Three electrons in a double well, in one dimension

Three electrons (ħ = m = 1) move in the continuum on the whole line, in the potential v(x) = −6/cosh²(x + 1.25) − 5.5/cosh²(x − 1.25). They have the softened Coulomb repulsion w(r) = 0.5/√(r² + 1). E is the lowest doublet, and E′ the lowest quartet.

Bounds, including those on v and orbital energies, are rounded outwards (lower ones down, upper ones up). Tabulated gaps come from the printed numbers.

Cutting the line at ±6 with Neumann conditions can only lower E, and v ≥ −0.002 outside. With one, two or three electrons out there, their repulsion dropped and the rest bounded as below, the energy is at least −9.107 − 0.002 = −9.109, −4.753 − 2 × 0.002 = −4.757 or −3 × 0.002 = −0.006. So a lower bound for |x| < 6 holds on the whole line, up to −9.109.

Inside the cuts, orbitals 1 to 4 have energies of at least −4.753, −4.315, −2.631, −1.712. Dropping w gives E ≥ −2 × 4.753 − 4.315 = −13.821.

A preliminary trial state gives E ≤ −12.96. Bazley's inequality w ≥ P[P(w + c)⁻¹P]⁻¹P − c holds for any projection P and shift c > 0. If P keeps the orbital products with energy under the cutoff −12.96 + 3c, all others stay at or above −12.96, and a finite matrix gives the bound. Projected singly, the pairs in the orbitals (1,1,2), even or odd under exchange, would trade means for harmonic means:
pair | number | ⟨w⟩ | 1/⟨1/(w + 0.3)⟩ − 0.3
(1,1) even | 1 | 0.415 | 0.401
(1,2) odd | 1.5 | 0.234 − 0.024 ≈ 0.210 | 0.204
(1,2) even | 0.5 | 0.234 + 0.024 ≈ 0.258 | 0.239
First order is about −13.821 + 0.415 + 1.5 × 0.210 + 0.5 × 0.258 ≈ −12.962. The cutoff −12.06 keeps three doublets and gives −12.979. The best trial state's main configurations in the first eight orbitals have these uncertified weights.
orbitals | energy | in that matrix's lowest state | in the best trial state
(1,1,2) | −2 × 4.753 − 4.315 = −13.821 | 0.9986 | 0.9976
(1,1,3) | −2 × 4.753 − 2.631 = −12.137 | 0.0013 | 0.0012
(1,2,3) | −4.753 − 4.315 − 2.631 = −11.699 | left out | 0.0006
(1,1,4) | −2 × 4.753 − 1.712 = −11.218 | left out | 0.0003
all others | – | 0.0001 | 0.0003

Rayleigh–Ritz with walls at ±6 gives upper bounds, and gaps are relative to w's effect, 0.853.
c | cutoff | Neumann states | lower | upper | gap | time
0.3 | −12.06 | 3 | −12.979 | −12.964 | 1.8% | 30 ms
1 | −9.96 | 12 | −12.9700 | −12.9673 | 0.32% | 30 ms
2 | −6.96 | 61 | −12.96821 | −12.96795 | 0.030% | 40 ms
3 | −3.96 | 179 | −12.968061 | −12.968003 | 0.0068% | 80 ms
7 | 8.04 | 1584 | −12.9680212 | −12.9680181 | 0.00036% | 2.4 s
So −12.9680212 ≤ E ≤ −12.9680181. Even without w, the enclosures of the orbital energies would leave a gap of 1.9×10⁻⁶. Removing electrons in turn (the least spin is lowest, by Lieb–Mattis) leaves two electrons in [−9.10656, −9.10655], costing 3.8614581 to 3.8614712, then one electron in [−4.75293, −4.75292], costing 4.35362 to 4.35364.

The same method encloses the other state.
state | bound without w (inside the cuts) | main orbitals and weight | lower | upper | minus E
lowest quartet | −11.699 | (1,2,3), over 99% | −10.9266876 | −10.9266838 | [2.0413305, 2.0413374]

Other repulsions give:
w | E | E′ − E
0.05/√(r² + 1) | [−13.73466, −13.73464] | [2.11384, 2.11388]
0.125/√(r² + 1) | [−13.60629, −13.60628] | [2.10167, 2.10169]
0.25/√(r² + 1) | [−13.39290, −13.39288] | [2.08146, 2.08150]
0.75/√(r² + 1) | [−12.54567, −12.54556] | [2.00136, 2.00150]